Lehmann's and Ritz's bounds from two functions for a quartic single well

(a) A particle on the line has H = −d²/dx² + V with V = x⁴/2 − x³/20 (ħ²/2m = 1). E₀ < E₁ < … are its levels. Enclose E₀ and E₁ with 2 × 2 matrices.
(b) As in (a), with V = x⁴/2 − x³/5.

Bounds, including those on roots, are rounded outwards (lower ones down, upper ones up). Percentage gaps come from the rounded numbers as printed.

(a) The harmonic potential V₀ = 16x²/9 has levels eₙ = (4/3)(2n + 1). Since
  V − V₀ + 9/5 = x⁴/2 − x³/20 − 16x²/9 + 9/5 = (1/2)(x² − x/20 − 9/5)² + (9/800)(x − 4)² + 7x²/720 ≥ 0
min–max gives E₂ ≥ 20/3 − 9/5 = 73/15 > 19/4.

Put K = H − 19/4, and take χ₁ = φ = e^(−3x²/4) and χ₂ = xφ. Then Kχ₁ = (x⁴/2 − x³/20 − 9x²/4 − 13/4)φ and Kχ₂ = (x⁵/2 − x⁴/20 − 9x³/4 − x/4)φ. Averaging over the normalized φ², x is Gaussian with mean 0 and variance 1/3, so ⟨x⟩ = 0, ⟨x²⟩ = 1/3, ⟨x³⟩ = 0, ⟨x⁴⟩ = 1/3, ⟨x⁵⟩ = 0, ⟨x⁶⟩ = 5/9, ⟨x⁷⟩ = 0, ⟨x⁸⟩ = 35/27, ⟨x⁹⟩ = 0 and ⟨x¹⁰⟩ = 35/9. Then
  A₁₁ = (χ₁, Kχ₁) = ⟨x⁴/2 − x³/20 − 9x²/4 − 13/4⟩ = 1/6 − 3/4 − 13/4 = −23/6
  A₁₂ = (χ₁, Kχ₂) = ⟨x⁵/2 − x⁴/20 − 9x³/4 − x/4⟩ = −1/60
  A₂₂ = (χ₂, Kχ₂) = ⟨x⁶/2 − x⁵/20 − 9x⁴/4 − x²/4⟩ = 5/18 − 3/4 − 1/12 = −5/9
  B₁₁ = (Kχ₁, Kχ₁) = ⟨x⁸/4 − x⁷/20 − 899x⁶/400 + 9x⁵/40 + 29x⁴/16 + 13x³/40 + 117x²/8 + 169/16⟩ = 35/108 − 899/720 + 29/48 + 39/8 + 169/16 = 32653/2160
  B₁₂ = (Kχ₁, Kχ₂) = ⟨x⁹/4 − x⁸/20 − 899x⁷/400 + 9x⁶/40 + 53x⁵/16 + 7x⁴/40 + 63x³/8 + 13x/16⟩ = −7/108 + 1/8 + 7/120 = 16/135
  B₂₂ = (Kχ₂, Kχ₂) = ⟨x¹⁰/4 − x⁹/20 − 899x⁸/400 + 9x⁷/40 + 77x⁶/16 + x⁵/40 + 9x⁴/8 + x²/16⟩ = 35/36 − 6293/2160 + 385/144 + 3/8 + 1/48 = 2437/2160
and the overlaps are S = [[1, 0], [0, 1/3]]. A is negative definite, with determinant 22997/10800.

Write E = 19/4 − s. Ritz's det(A + sS) = 0 is 3600s² − 19800s + 22997 = 0, with roots of at least 3.833 and 1.666. Lehmann's det(B + sA) = 0 is 3311568s² − 19781176s + 26503275 = 0, with roots of at most 3.945 and 2.03. The latter is Ritz's method for 1/K on the vectors Kχ, and gives lower bounds on E₀ and E₁, since K has no third negative level.

So 0.805 ≤ E₀ ≤ 0.917 and 2.720 ≤ E₁ ≤ 3.084, gaps of 5.2% and 17% of the numerical spacing. The uncertified numerical values are 0.8408 and 3.0137.

(b) The harmonic potential V₀ = 16x²/9 − 8x/27 has levels eₙ = (4/3)(2n + 1) − 1/81. Since
  V − V₀ + 26/15 = x⁴/2 − x³/5 − 16x²/9 + 8x/27 + 26/15 = (1/2)(x² − x/5 − 11/6)² + (19/810)(x − 3/2)² + 49x²/4050 ≥ 0
min–max gives E₂ ≥ 539/81 − 26/15 = 1993/405 > 24/5.

Put K = H − 24/5, and take χ₁ = φ = e^(−3x²/4) and χ₂ = xφ. Then Kχ₁ = (x⁴/2 − x³/5 − 9x²/4 − 33/10)φ and Kχ₂ = (x⁵/2 − x⁴/5 − 9x³/4 − 3x/10)φ. Averaging over the normalized φ², x is Gaussian with mean 0 and variance 1/3, so ⟨x⟩ = 0, ⟨x²⟩ = 1/3, ⟨x³⟩ = 0, ⟨x⁴⟩ = 1/3, ⟨x⁵⟩ = 0, ⟨x⁶⟩ = 5/9, ⟨x⁷⟩ = 0, ⟨x⁸⟩ = 35/27, ⟨x⁹⟩ = 0 and ⟨x¹⁰⟩ = 35/9. Then
  A₁₁ = (χ₁, Kχ₁) = ⟨x⁴/2 − x³/5 − 9x²/4 − 33/10⟩ = 1/6 − 3/4 − 33/10 = −233/60
  A₁₂ = (χ₁, Kχ₂) = ⟨x⁵/2 − x⁴/5 − 9x³/4 − 3x/10⟩ = −1/15
  A₂₂ = (χ₂, Kχ₂) = ⟨x⁶/2 − x⁵/5 − 9x⁴/4 − 3x²/10⟩ = 5/18 − 3/4 − 1/10 = −103/180
  B₁₁ = (Kχ₁, Kχ₁) = ⟨x⁸/4 − x⁷/5 − 221x⁶/100 + 9x⁵/10 + 141x⁴/80 + 33x³/25 + 297x²/20 + 1089/100⟩ = 35/108 − 221/180 + 47/80 + 99/20 + 1089/100 = 167657/10800
  B₁₂ = (Kχ₁, Kχ₂) = ⟨x⁹/4 − x⁸/5 − 221x⁷/100 + 9x⁶/10 + 261x⁵/80 + 18x⁴/25 + 81x³/10 + 99x/100⟩ = −7/27 + 1/2 + 6/25 = 649/1350
  B₂₂ = (Kχ₂, Kχ₂) = ⟨x¹⁰/4 − x⁹/5 − 221x⁸/100 + 9x⁷/10 + 381x⁶/80 + 3x⁵/25 + 27x⁴/20 + 9x²/100⟩ = 35/36 − 1547/540 + 127/48 + 9/20 + 3/100 = 13319/10800
and the overlaps are S = [[1, 0], [0, 1/3]]. A is negative definite, with determinant 23951/10800.

Write E = 24/5 − s. Ritz's det(A + sS) = 0 is 3600s² − 20160s + 23951 = 0, with roots of at least 3.889 and 1.71. Lehmann's det(B + sA) = 0 is 86223600s² − 529080880s + 735355573 = 0, with roots of at most 4.009 and 2.128.

So 0.791 ≤ E₀ ≤ 0.911 and 2.672 ≤ E₁ ≤ 3.090, gaps of 5.6% and 19% of the numerical spacing. The uncertified numerical values are 0.8277 and 2.9815.